Ground-state phase diagram of the hard-core lattice gas on the checkerboard lattice

The infinite checkerboard lattice consists of the integer points (x, y) with x + y odd, with metric R² = x² + y². Only symmetries that also keep the grid of points with x and y both even count. Each site has an occupation n = 0 or 1, and H = Σ V nᵢnⱼ − Σ μ nᵢ, counting each pair once, with couplings labelled by symmetry class. No two particles may form a pair of class 1.

class | R² | example | pairs per site
1 | 2 | (1,0) to (0,1) | 2
2 | 4 | (−1,0) to (1,0) | 1
4 | 10 | (3,0) to (0,1) | 4

Bound the ground-state energy per site, E₀, for all real V₂, V₄ and μ.

With spatial averages θ = ⟨n⟩ and P = ⟨nᵢnⱼ⟩, the energy per site is E = −μθ + V₂P₂ + 4V₄P₄. An inequality that holds in every state of a small cluster can be averaged over all the cluster's symmetry images. That makes it a linear constraint on these moments in any configuration, periodic or not. Below, a, b, c, … are the values on a cluster's sites, in order, and brackets give the classes of their pairs.

On the triangle a (1,0), b (3,0), c (0,1) [ac excluded; ab in class 2; bc in 4], the integer N = a−b+c has ⟨N⟩ = θ and ⟨N²⟩ = 3θ − 2P₂ − 2P₄, so N(N−1) ≥ 0 gives L₁ = θ − P₂ − P₄ ≥ 0.
On the 4-site cluster a (0,−1), b (1,0), c (3,0), d (0,1) [ab, bd excluded; ad, bc in 2; ac, cd in 4], N = a+b−c+d has ⟨N⟩ = 2θ and ⟨N²⟩ = 4θ − 4P₄, so N(N−1) ≥ 0 gives L₂ = θ − 2P₄ ≥ 0.
On the square a (0,−1), b (−1,0), c (1,0), d (0,1) [ab, ac, bd, cd excluded; ad, bc in 2], N = a+b+c+d has ⟨N⟩ = 4θ and ⟨N²⟩ = 4θ + 4P₂, so (N−1)(N−2) ≥ 0 gives L₃ = 1 − 4θ + 2P₂ ≥ 0.

These, with the obvious P₂ ≥ 0 and P₄ ≥ 0, enclose a polytope with 5 vertices. As E is linear, its least value at a vertex bounds E₀ from below.

vertex | k with Lₖ = 0 | θ | P₂ | P₄ | E
I | 1, 3 | 1/2 | 1/2 | 0 | (V₂ − μ)/2
II | 1, 2 | 0 | 0 | 0 | 0
III | 3 | 1/4 | 0 | 0 | −μ/4
IV | 1, 2, 3 | 1/3 | 1/6 | 1/6 | (V₂ + 4V₄ − 2μ)/6
V | 2, 3 | 1/4 | 0 | 1/8 | (2V₄ − μ)/4

Periodic structures realize these:
I: particles only where x ≡ 0 mod 2 (2-site cell).
II: the empty lattice.
III: particles only at (0,1), with periods (2,2), (2,−2) (4-site √2×√2 cell).
IV: particles only where y ≡ 0 mod 3 (6-site cell).
V: particles only where 3x + y ≡ 1 mod 8 (8-site cell).

As all 5 are realized, the bound is always exact. A realized vertex is a ground state wherever no adjacent vertex (in brackets) is lower:
I: μ ≥ V₂ (II), μ ≥ 2V₂ (III), 4V₄ + μ ≥ 2V₂ (IV).
II: V₂ ≥ μ (I), μ ≤ 0 (III), V₂ + 4V₄ ≥ 2μ (IV), 2V₄ ≥ μ (V).
III: 2V₂ ≥ μ (I), μ ≥ 0 (II), V₄ ≥ 0 (V).
IV: 2V₂ ≥ 4V₄ + μ (I), 2μ ≥ V₂ + 4V₄ (II), μ ≥ 2V₂ + 2V₄ (V).
V: μ ≥ 2V₄ (II), V₄ ≤ 0 (III), 2V₂ + 2V₄ ≥ μ (IV).

The last table starts from the box in which each moment has its own range, and admits the Lₖ by cluster size. It counts the region's vertices and those that a structure realizes. The searches whose results were kept took under 0.01 s, with candidate clusters and inequalities already listed.

inequalities | vertices | realized | relative volume
none | 8 | 1 | 230
up to 3 sites | 4 | 1 | 38.4
up to 4 sites | 5 | 5 | 1.00